A moment bootstrap for the Kondo lattice model on the frustrated diamond chain at n = 4/3

Spin-½ electrons move on an infinite one-dimensional lattice with sites A, B and C in each cell. Each site i also has a localized spin ½, labelled i′. Each cell's bonds, with the far end's cell offset in brackets, are of two types:
  α (sides): A–B, A–C, B–A(1), C–A(1), with t = 1
  β (short diagonals): B–C, with t = 0.8
Coordination numbers are 4 for A, and 3 for B and C.

  H = −Σ_bonds t T_ij + Σ_sites J_K S_i·S_i′,

with T_ij = Σ_σ (c†_iσ c_jσ + h.c.), n_i = n_i↑ + n_i↓ and S_i the spin at i. Here J_K = −4. There are n = 4/3 electrons per site, or 4 per cell, and e is the ground-state energy per site. Which families of operators raise the lower bound on e most?

Bounds on e are rounded outwards (lower ones down, upper ones up). Gaps and percentages come from the rounded bounds.

For any operators O_a, the matrix ⟨O_a† O_b⟩ is positive semidefinite. The expectation values (moments) of a ground state averaged over the symmetries of H obey this. So the least energy of all symmetric moments that do, and that have the given density, is a lower bound, which a sum of squares certifies. Sites are named by position, so B1 is site B of cell 1. The equations of motion
  [c↑(A1), H] = −[c↑(B0) + c↑(C0) + c↑(B1) + c↑(C1)] − 2(S(A1′)·σ c(A1))↑,
  [c↑(B0), H] = −[c↑(A0) + c↑(A1)] − 0.8 c↑(C0) − 2(S(B0′)·σ c(B0))↑
suggest which O to try, with σ the Pauli matrices.

Positive density matrices on single bonds, kept throughout, give e ≥ −2.57693. At that optimum the amplitudes g = ⟨c†_i↑ c_j↑⟩ around the unprimed orbital of site A have Σg² = 4 × 0.332² ≈ 0.441, above Pauli's limit ⟨n↑⟩(1 − ⟨n↑⟩) = 0.617 × 0.383 ≈ 0.236. Operators are taken from windows: those of radius 0 to 3, counted in bonds, around the sites A0 B0 C0 hold 3, 6, 9 and 12 sites. Taking as O every c_i and c†_i in the largest window gives −1.73789. That optimum has Σg² = 4 × 0.205² ≈ 0.168. The orbital is empty, spin up, spin down or doubly occupied with probabilities 0.0129, 0.3881, 0.3881 and 0.2109, for which Cauchy–Schwarz allows 0.3881(√0.0129 + √0.2109)² ≈ 0.127, so no state has these moments. Adding b_iσ = (2n_i,−σ − 1)c_iσ and S_i′ c_i gives −1.59285. With windows of radius 0, 1, 2 and 3 this bound is −1.95549, −1.62631, −1.60668 and −1.59285.

Upper bounds come from trial states. Uncorrelated sites, filled at random so as to minimize just the on-site terms, have energy −2/3. A Fermi sea among frozen local spins (hardly any net spin) gives e ≤ −1.47567. Matrix-product states of bond dimension 16, 40 and 100 give e ≤ −1.48431, −1.49791 and −1.49857. A gap is the distance from a lower bound to −1.49857, relative to the energy −2/3 + 1.49857 ≈ 0.83190 gained over the uncorrelated sites.

Each round now tries every remaining family and keeps the best. One-site operators fill the window of radius 1, and the others that of radius 0, which has 3 bonds. Here a pair i, j is a bond; a triple i, j, k is any three connected sites; ñ_i = n_i − 1. Adjoints and all spin components are included, and an index may be primed. A ground state also has ⟨[H, O]⟩ = 0, which is tried for number-conserving O of low degree whose equation needs no new moments. Each entry is the rise of the rounded lower bound, in percent of the distance 0.09428 from −1.59285 to the upper bound, and 0 stands for anything under 0.05.
family | new moments at first | round 1 | round 2 | round 3 | round 4 | round 5 | round 6
{n_i, n_i², S_i S_i′, S_i, c†_i c_j} | 85 | 6.0 | 0.1 | 0.1 | 0.2 | 0.2 | 0.2
{c_i c_i, c_i c_j} | 14 | 0 | 0 | 0 | 0 | 0.1 | 0
ñ_i c_j | 80 | 0.5 | 1.0 | 0.4 | 0.9 | kept | kept
S_i c_j | 218 | 24.2 | kept | kept | kept | kept | kept
c†_i c_j c_j | 83 | 7.4 | 3.2 | kept | kept | kept | kept
S_i S_j | 26 | 0 | 0 | 0 | 0 | 0 | 0
ñ_i b_j | 80 | 0.1 | 0.4 | 0.4 | 0.4 | 0.3 | 0.3
c†_i c_j c_k | 114 | 0 | 0.2 | 0.5 | 0.6 | 0.6 | kept
c_i c_j c_k | 3 | 0 | 0 | 0 | 0 | 0 | 0
⟨[H, O]⟩ = 0 | 0 | 1.7 | 1.3 | 1.1 | kept | kept | kept
Once ⟨[H, O]⟩ = 0 is in, the gain from ñ_i c_j grows from 0.4% to 0.9%. Most of what {n_i, n_i², S_i S_i′, S_i, c†_i c_j} offered in round 1 is also supplied by S_i c_j.

In the ladder each row adds to those above it. The last columns are some uncertified means at one optimum. Sums and limits use their unrounded values.
added | moments | largest matrix | seconds for this solve alone | lower bound | gap | S_i·S_i′ on A | S_i·S_i′ on B and C | T_ij on α | T_ij on β | Σg² | its Cauchy–Schwarz limit
bonds only | 88 | 10 | <0.1 | −2.57693 | 130% | 0.128 | 0.116 | 1.329 | 1.220 | 0.441 | 0.230
c_i | 100 | 12 | <0.1 | −1.73789 | 29% | 0.194 | 0.148 | 0.821 | −0.041 | 0.168 | 0.127
{b_i, S_i′ c_i} | 181 | 36 | 0.1 | −1.59285 | 11% | 0.144 | 0.156 | 0.681 | 0.293 | 0.116 | 0.205
S_i c_j | 399 | 48 | 0.3 | −1.57007 | 8.6% | 0.137 | 0.157 | 0.650 | 0.380 | 0.106 | 0.205
c†_i c_j c_j | 481 | 54 | 0.4 | −1.56708 | 8.2% | 0.137 | 0.157 | 0.645 | 0.390 | 0.104 | 0.204
⟨[H, O]⟩ = 0 | 481 | 54 | 0.3 | −1.56609 | 8.1% | 0.136 | 0.156 | 0.648 | 0.393 | 0.105 | 0.206
ñ_i c_j | 559 | 60 | 0.5 | −1.56525 | 8.0% | 0.136 | 0.156 | 0.646 | 0.398 | 0.104 | 0.205
c†_i c_j c_k | 652 | 66 | 0.5 | −1.56467 | 7.9% | 0.136 | 0.156 | 0.647 | 0.395 | 0.105 | 0.205
ñ_i b_j | 742 | 72 | 0.7 | −1.56440 | 7.9% | 0.136 | 0.156 | 0.647 | 0.394 | 0.105 | 0.205
all the others at once | 916 | 72 | 0.9 | −1.56421 | 7.9% | 0.135 | 0.156 | 0.646 | 0.396 | 0.104 | 0.205

From the bound −1.56440 after round 6, leaving out c_i costs 0.25426; {b_i, S_i′ c_i} costs 0.09753; S_i c_j costs 0.01109; c†_i c_j c_j costs 0.00237; ⟨[H, O]⟩ = 0 costs 0.00152; ñ_i c_j costs 0.00091; c†_i c_j c_k costs 0.00054; ñ_i b_j costs 0.00027.

The gap 0.06564 of the best bound splits among the terms of H by the difference of their uncertified means:
term | coefficient per site | mean in the bound | in the best trial state | part of the gap
S_i·S_i′ on A | −4/3 | 0.1355 | 0.1166 | 0.025
S_i·S_i′ on B and C | −8/3 | 0.1561 | 0.1600 | −0.010
T_ij on α bonds | −4/3 | 0.6462 | 0.5691 | 0.103
T_ij on β bonds | −4/15 | 0.3963 | 0.5908 | −0.052

Result: −1.56421 ≤ e ≤ −1.49857, a gap of 7.9%. The best mean-field energy found, −1.47567, is too high by 0.02290 to 0.08854.